Sum-rule bounds on the Van Vleck susceptibility of BNC

BNC is linear, in the order B–N–C along z. It has B–N = 1.42 Å and N–C = 1.19 Å. Ĥ is the Coulomb Hamiltonian of 8 electrons (10 more are frozen) in 8 orbitals: 1π⁴ 6σ² 7σ² of Hartree–Fock (RHF) in aug-cc-pVDZ, and the 4 virtual combinations spanning their coupled response to a magnetic field along x. Its rounded integrals define a finite-basis problem, not the continuum one. Energies are in Eh, with totals counted from E(RHF) = −116.915 Eh. The Fock levels are 1π −0.566 (68% on N), 6σ −0.544 (94% on C), 7σ −0.390 (95% on B), v₁ 0.044 (67% on B), v₂ 0.213, v₃ 0.664 and v₄ 0.787. Percentages are uncertified weights of orbitals on atoms and, below, of vectors in excitations i → a of the RHF determinant (only the largest are listed).

ψ is the lowest of 480 ¹A₁ states (in C₂v). An excited state n, at ω above it, has strength s = |⟨n|L_x|ψ⟩|², with the electrons' angular momentum taken about the centre of nuclear charge. Bound ξ_xx = ½Σs/ω in atomic units, from the sums m_k = Σsωᵏ, which are expectation values in ψ, and a sharp floor under ω. Bounds are rounded outwards. Widths are taken from the printed bounds; other table entries, intermediate steps and diagnostics use unrounded values.

L_x takes ψ into 444 excited ¹B₂ states, as 24% 6σ → v₂, 21% 7σ → v₁ and 18% 7σ → v₂. The lowest (93% 7σ → v₁) has ω ≥ Δ = 0.193. Both ψ and Δ come from an untimed diagonalization, and are then verified. The sums are m₀ = 9.46148, m₁ = 4.33504, m₂ = 2.81394 and m₃ = 2.37158. Putting every ω at Δ gives Unsöld's ξ_xx ≤ ½m₀/Δ = 4.7307/0.193 ≈ 24.6. The mean is a₁ = m₁/m₀ = 0.45818, so by convexity ξ_xx ≥ 4.7307/0.45818 ≈ 10.3. With the variance b₁² = m₂/m₀ − a₁² ≈ 0.08748, the worst case is a 2×2 matrix with elements a₁, b₁ and a* that has one level at Δ. That needs a* = 0.193 + 0.08748/(0.45818 − 0.193) ≈ 0.5229, so ξ_xx ≤ 4.7307/(0.45818 − 0.08748/0.5229) ≈ 16.3. From m₃ the true element is a₂ ≈ 0.8494, and 4.7307/(0.45818 − 0.08748/0.8494) ≈ 13.3 is a lower bound again. In general the sums through m_2k fix k Lanczos steps, and ξ_xx = ½m₀/(a₁ − b₁²/(a₂ − b₂²/…)). As the derivatives of 1/ω alternate in sign, this is too low when cut off after a_k (Gauss), and too high when closed by the a* that puts a pole at Δ (Radau):
k | a_k | b_k | a* | ξ_xx ≥ | ≤ | width/middle
1 | 0.4582 | 0.2958 | 0.5229 | 10.3 | 16.3 | 45%
2 | 0.8494 | 0.3190 | 0.5047 | 13.3 | 14.7 | 10%
3 | 1.356 | 0.7231 | 0.8075 | 13.70 | 14.16 | 3.3%
4 | 1.351 | 0.8526 | 1.531 | 13.88 | 14.09 | 1.5%
5 | 2.169 | 0.8273 | 1.266 | 13.993 | 14.063 | 0.50%
6 | 2.256 | 1.150 | 1.528 | 14.023 | 14.053 | 0.21%
7 | 2.404 | 1.304 | 2.133 | 14.037 | 14.050 | 0.093%
8 | 3.120 | 1.207 | 1.669 | 14.0437 | 14.0486 | 0.035%
9 | 2.729 | 1.514 | 2.356 | 14.0460 | 14.0482 | 0.016%

The 9 steps take 3 ms. At k = 2, Gauss puts the rounded strengths 7.340 at 0.299 and 2.121 at 1.008, and Radau 3.576 at 0.193, 4.645 at 0.481 and 1.240 at 1.138. The uncertified spectrum's main lines are 1.91 at 0.193 (93% 7σ → v₁), 3.12 at 0.309 (78% 6σ → v₁) and 1.17 at 0.336 (53% 7σ → v₂). Radau's pole at Δ gives 63% of its bound, and the real level 35% of ξ_xx. The upper side has 45% of the unrounded slack.

For comparison, coupled Hartree–Fock with all electrons and all of aug-cc-pVDZ gives ξ_xx = 17.9 (uncertified).

Changing B–N from 1.42 Å, with new orbitals:
B–N | Δ | m₀ | a₁ | b₁ | ξ_xx at k = 1 | at k = 9
1.20 Å | 0.150 | 8.339 | 0.4636 | 0.314 | [8.99, 16.61] | [12.7342, 12.7392]
1.70 Å | 0.221 | 10.81 | 0.4602 | 0.272 | [11.7, 16.9] | [15.2762, 15.2773]
1.90 Å | 0.227 | 11.60 | 0.4658 | 0.257 | [12.4, 17.4] | [15.7906, 15.7914]
2.30 Å | 0.192 | 12.19 | 0.4972 | 0.243 | [12.2, 17.8] | [15.1981, 15.1995]

So ξ_xx is higher at 1.90 Å than at any other value shown.